Two atoms in a one-dimensional trap with a point barrier

Atoms A and B of masses 6 and 1 move on a continuous line, each in a harmonic trap with ħ = ω = 1, at whose centre sits a fixed point barrier C. Pairs repel by gδ(x − x′), with g(AB) = 10, g(AC) = 5 and g(BC) = 10. E is the third level of odd parity.

Bounds are rounded outwards (lower ones down, upper ones up). Gaps come from the printed numbers.

In mass-scaled coordinates this is a plane oscillator, where a pair of reduced mass μ makes a δ line of strength γ = g√μ: 10√(6/7) = 9.2582 for AB, 5√6 = 12.247 for AC and 10√1 = 10.000 for BC. Each ordering fills a wedge of angle φ, with cos²φ = (6/7) × 6/6² = 1/7 (67.792°) for BAC, cos²φ = (6/7) × 1/1² = 6/7 (22.208°) for ABC and φ = 90° for ACB. Free levels are 2, 2, 4, 4, 4, 4, 6, 6, …, and hard cores on all three pairs give 3 + 180°/90.000° in ACB, so 4 ≤ E ≤ 5.

Weinstein weakens each line by letting it act on only n Hermite modes. With G their free resolvent, each negative eigenvalue of 1/γ + G(ε) is a level lifted above ε. One mode for each line lifts this level by less than 0.01.

Rayleigh–Ritz with polynomials in each wedge's polar coordinates gives upper bounds. Gaps are relative to the shift from 4, about 0.875.
n | trial functions | lower | upper | gap | time
1 | hard cores | 4.00 | 5.00 | 114% | 0.13 s
2 | hard cores | 4.87 | 5.00 | 15% | 0.11 s
4 | 60 | 4.87499 | 4.87580 | 0.093% | 0.13 s
8 | 126 | 4.8749987 | 4.8750015 | 0.00032% | 0.23 s
16 | 270 | 4.87499952 | 4.87499979 | 3.1×10⁻⁵% | 0.89 s
So 4.87499952 ≤ E ≤ 4.87499979. Eight modes give 4.838 without AB (whose trial ⟨V⟩ is 0.0003), 4.091 without AC (whose trial ⟨V⟩ is 0.051) and 4.134 without BC (whose trial ⟨V⟩ is 0.069).

The same methods enclose the other low levels of this symmetry.
level | free | bounds (lower at n = 8) | all cores hard
lowest | 2 | [2.903031, 2.903039] | 1 + 180°/90.000° ≈ 3.000 in ACB
second | 2 | [3.512511, 3.512580] | 1 + 180°/67.792° ≈ 3.655 in BAC
fourth | 4 | [4.880434, 4.880459] | 1 + 360°/90.000° ≈ 5.000 in ACB
fifth | 4 | [5.48498, 5.48529] | 3 + 180°/67.792° ≈ 5.655 in BAC
sixth | 4 | [6.100077, 6.100079] | 1 + 360°/67.792° ≈ 6.310 in BAC

Scaling all couplings:
g(AB), g(AC), g(BC) | lower at n = 16 | upper
1, 0.5, 1 | 4.3042023 | 4.3042027
5, 2.5, 5 | 4.7609215 | 4.7609222
20, 10, 20 | 4.9362781 | 4.9362789
100, 50, 100 | 4.9870056 | 4.9870061